TM gap above band 3 of a hexagonal photonic crystal of round rods, with plane group p31m

Light in the plane of an infinite crystal obeys −∇²E = (2πν)² εE, for the field perpendicular to the plane, where ν is 1 over the vacuum wavelength. The cell is spanned by two unit vectors 120° apart. With centres in fractional coordinates, ε = 12 in discs of radius 0.15 centred at (0, 0.65), (0.35, 0.35) and (0.65, 0); and ε = 2 elsewhere. Bound max ν₃(k) and min ν₄(k) over the Brillouin zone.

Bounds, including that on |k|, are rounded outwards (lower ones down, upper ones up). So are the percentages that bound gap/midgap, which come from the printed bounds on ν.

Wave vectors are listed in the reciprocal basis, so exp(2πi G·r) is periodic for integers G = (h, j), and |G|² = (4/3)[h² + hj + j²]. The discs fill f = 3×π×0.15²/(√3/2) ≈ 0.2449 of the cell. So ε has mean 4.449 and Fourier coefficients 10 × f F S, where F = 2J₁(x)/x at x = 2π|G| × radius, and S is the mean of exp(−2πi G·r) over the centres. These are the first few, with each entry calculated from unrounded values:

G | G² | x | F | S | coefficient
(1, 0) | 4/3 | 1.09 | 0.859 | −0.059 | −0.123
(1, 1) | 4 | 1.88 | 0.617 | −0.495 + 0.856i | −0.748 + 1.294i
(2, 0) | 16/3 | 2.18 | 0.514 | 0.127 | 0.160
(2, 1) | 28/3 | 2.88 | 0.266 | 0.018 − 0.150i | 0.012 − 0.098i
(3, 0) | 12 | 3.26 | 0.144 | 0.967 | 0.341
(2, 2) | 16 | 3.77 | 0.013 | −0.476 − 0.830i | −0.015 − 0.027i
(3, 1) | 52/3 | 3.92 | −0.019 | −0.149 + 0.177i | 0.007 − 0.008i

Write [g] for a function's matrix in the kept plane waves. Ritz's method, with [ε], gives upper bounds. By Cauchy–Schwarz, multiplication by a positive g is at least the operator that is [1/g]⁻¹ on those waves and 0 on the rest. Apply that to g = c − ε, with a constant c > 12. The omitted waves then decouple and see ε = c. So replacing [ε] by c − [1/g]⁻¹ gives lower bounds, so long as each omitted wave has |k + G|² ≥ cν².

Symmetry and time reversal leave 1/12 of the zone, a triangle with corners Γ = (0, 0), M = (1/2, 0) and K = (1/3, 1/3). There |k| ≤ 0.6667, so c = (least omitted |G| − 0.6667)²/0.66², rounded down, serves up to ν = 0.66. Where a coarse search puts the edges:

waves | next G² | c | ν₃ at Γ | ν₄ at M | time
13 | 16/3 | 6.19 | ≤ 0.423, no lower bound | ≤ 0.583, no lower bound | 4 ms
43 | 52/3 | 28 | [0.4003, 0.4072] | [0.537, 0.557] | 12 ms
121 | 48 | 90 | [0.40586, 0.40686] | [0.5507, 0.5532] | 69 ms
349 | 388/3 | 263 | [0.40658, 0.40680] | [0.55228, 0.55271] | 1.0 s

With 349 waves, the symmetry points and corners have:

k | vacuum ν² | ν₃ | ν₄
Γ | 0, 4/3 (×6) | [0.406, 0.407] | [0.613, 0.614]
M | 1/3 (×2), 1 (×2) | [0.382, 0.383] | [0.552, 0.553]
K | 4/9 (×3), 16/9 (×3) | [0.306, 0.307] | [0.607, 0.608]

The quadratic form is convex in k. So on a triangle, the top Ritz value in the centre's three lowest states is greatest at a corner, and bounds ν₃ from above. Five triangles give ν₃ ≤ 0.4124:

corners | its ν there
Γ, (1/8, 0), (1/12, 1/12) | 0.4124, 0.4030, 0.4011
(1/12, 1/12), (1/4, 0), (1/6, 1/6) | 0.4037, 0.3986, 0.3791
(1/8, 0), (1/4, 0), (1/12, 1/12) | 0.4030, 0.3947, 0.4010
(1/6, 1/6), M, K | 0.3843, 0.4055, 0.3175
(1/4, 0), M, (1/6, 1/6) | 0.3970, 0.3876, 0.3827

For ν₄, take the lower-bound form, replace it by its tangent in k at the centre, and add a large penalty, of rank three, on its own three lowest states there. The least eigenvalue is then at most ν₄², and concave in k, so it's least at a corner. Five triangles give ν₄ ≥ 0.5402:

corners | its ν there
Γ, (1/4, 0), (1/6, 1/6) | 0.5962, 0.5671, 0.5734
(1/6, 1/6), (1/3, 1/12), K | 0.5775, 0.5549, 0.5970
(1/4, 0), M, (1/6, 1/6) | 0.5665, 0.5402, 0.5755
(1/3, 1/12), (5/12, 1/6), K | 0.5524, 0.5718, 0.6014
(1/3, 1/12), M, (5/12, 1/6) | 0.5603, 0.5451, 0.5669

Now bisect the worst cell repeatedly, each half keeping its parent's bound if that is better.

triangles | max ν₃ ≤ | min ν₄ ≥ | gap/midgap ≥ | time
1 + 1 | 0.4760 | 0.5326 | 11.2% | 0.3 s
5 + 5 | 0.4124 | 0.5402 | 26.8% | 1.9 s
20 + 20 | 0.4068 | 0.5521 | 30.3% | 7.3 s
20 + 80 | 0.4068 | 0.5522 | 30.3% | 23 s

So 0.4068 < ν < 0.5522 has no TM mode. Conversely ν₃ ≥ 0.40658 at Γ and ν₄ ≤ 0.55271 at M, which encloses both edges and limits the ratio to 30.5%. Before rounding, the cutoff's uncertainty in those two levels makes up nearly all of the enclosures' combined width. Those two Ritz states hold 92% and 55% of their electric energy where ε = 12.

TE modes fill this gap: band 2 runs from below 0.343 at M to above 0.623 at Γ.

With 151 waves and other sizes:

radius | max ν₃ | min ν₄
0.12 | [0.448, 0.451] | [0.621, 0.625]
0.14 | [0.418, 0.420] | [0.574, 0.578]
0.16 | [0.394, 0.396] | [0.526, 0.529]
0.18 | [0.376, 0.378] | [0.480, 0.484]

Raising ε anywhere lowers every frequency, so 0.451 < ν < 0.48 stays free of TM modes even if each radius errs independently by up to 0.03.